Shooting with a truncated series for a Coulomb-plus-quadratic potential on the half-line

(a) A particle on the half-line x > 0, with ψ(0) = 0, has H = −d²/dx² + V with V = x²/10 − 10/x (ħ²/2m = 1). E₀ is its lowest energy. Enclose E₀ with a few terms of a Taylor series.
(b) As in (a), with V = x²/5 − 10/x.
(c) As in (a), with V = 2x² − 10/x.

(a) Writing ψ = xf(x) makes f a radial function in 3 dimensions, with ∇²f = f″ + 2f′/x and weight x².

Solve (H − E)Pφ = 0 by a series P = Σcₙxⁿ with c₀ = 1, and cut it off, leaving (H − E)Pφ = Rφ. If P > 0 and R ≥ 0, Barta's inequality gives E₀ ≥ E. If R ≤ 0 up to a first zero of P, then Pφ cut off there is a trial state, and E₀ ≤ E.

With E = −25 and φ = e^(−5x), n(n + 1)cₙ = (10n − 10)cₙ₋₁ + (1/10)cₙ₋₄. So c₁ = 0/2 = 0 and c₂ = 0/6 = 0. Stopping there,
  P = 1 > 0
  R = x²/10 ≥ 0
so E₀ ≥ −25.

With E = −249/10 and φ = e^(−5x), n(n + 1)cₙ = (10n − 10)cₙ₋₁ − (1/10)cₙ₋₂ + (1/10)cₙ₋₄. So c₁ = 0/2 = 0 and c₂ = (−1/10)/6 = −1/60. Stopping there,
  P(10) = 1 − 5/3 < 0
  −R = x⁴/600 − 61x²/600 + x/3 = (1/600)x²(x − 5)² + (1/60)x(x − 43/10)² + 151x/6000 ≥ 0 up to x = 10
so E₀ ≤ −249/10 = −24.9.

So −25.000 ≤ E₀ ≤ −24.900, a gap of 0.40% of the kinetic energy (25.0). Numerically (uncertified) E₀ ≈ −24.9880. On the same scale the lower bound misses it by 0.048%, and the upper by 0.35%.

(b) With E = −25 and φ = e^(−5x), n(n + 1)cₙ = (10n − 10)cₙ₋₁ + (1/5)cₙ₋₄. So c₁ = 0/2 = 0 and c₂ = 0/6 = 0. Stopping there,
  P = 1 > 0
  R = x²/5 ≥ 0
so E₀ ≥ −25.

With E = −249/10 and φ = e^(−9x/2), n(n + 1)cₙ = (9n − 10)cₙ₋₁ + (93/20)cₙ₋₂ + (1/5)cₙ₋₄. So c₁ = (−1)/2 = −1/2, c₂ = (−4 + 93/20)/6 = 13/120 and c₃ = (221/120 − 93/40)/12 = −29/720. Stopping there,
  P(3) = 1 − 3/2 + 39/40 − 87/80 < 0
  −R = 29x⁵/3600 − 13x⁴/600 + 1379x³/4800 + 2473x²/7200 = (29/3600)x³(x − 39/29)² + 37963x³/139200 + 2473x²/7200 ≥ 0 up to x = 3
so E₀ ≤ −249/10 = −24.9.

So −25.000 ≤ E₀ ≤ −24.900, a gap of 0.40% of the kinetic energy (25.0). Numerically (uncertified) E₀ ≈ −24.9760. On the same scale the lower bound misses it by 0.096%, and the upper by 0.30%.

(c) With E = −249/10 and φ = e^(−6x), n(n + 1)cₙ = (12n − 10)cₙ₋₁ − (111/10)cₙ₋₂ + 2cₙ₋₄. So c₁ = 2/2 = 1 and c₂ = (14 − 111/10)/6 = 29/60. Stopping there,
  P = 29x²/60 + x + 1 > 0
  R = 29x⁴/30 + 2x³ − 673x²/200 + 22x/15 = x(x − 2/3)²(29x/30 + 148/45) + 1063x²/1800 + 2x/405 ≥ 0
so E₀ ≥ −249/10 = −24.9.

With E = −124/5 and φ = e^(−5x), n(n + 1)cₙ = (10n − 10)cₙ₋₁ − (1/5)cₙ₋₂ + 2cₙ₋₄. So c₁ = 0/2 = 0, c₂ = (−1/5)/6 = −1/30, c₃ = (−2/3)/12 = −1/18 and c₄ = (−5/3 + 1/150 + 2)/20 = 17/1000. Stopping there,
  P = 17x⁴/1000 − x³/18 − x²/30 + 1 = (x − 3)²(17x²/1000 + 209x/4500 + 277/3000) + 17x/125 + 169/1000 > 0
  R = 17x⁶/500 − x⁵/9 − 1051x⁴/15000 + 311x³/450 = x³(x − 3)²(17x/500 + 311/4050) + 163x⁵/10125 + 11431x⁴/135000 ≥ 0
so E₀ ≥ −124/5 = −24.8.

With E = −99/4 and φ = e^(−5x), n(n + 1)cₙ = (10n − 10)cₙ₋₁ − (1/4)cₙ₋₂ + 2cₙ₋₄. So c₁ = 0/2 = 0, c₂ = (−1/4)/6 = −1/24 and c₃ = (−5/6)/12 = −5/72. Stopping there,
  P(3) = 1 − 3/8 − 15/8 < 0
  −R = 5x⁵/36 + x⁴/12 − 5x³/288 + 7x²/96 = (25/24192)x²(x − 42/5)² + 5x⁵/36 + 1991x⁴/24192 ≥ 0 up to x = 3
so E₀ ≤ −99/4 = −24.75.

So −24.800 ≤ E₀ ≤ −24.750, a gap of 0.20% of the kinetic energy (25.5). Numerically (uncertified) E₀ ≈ −24.7639. On the same scale the lower bounds −24.900 and −24.800 miss it by 0.53% and 0.14%, and the upper by 0.055%.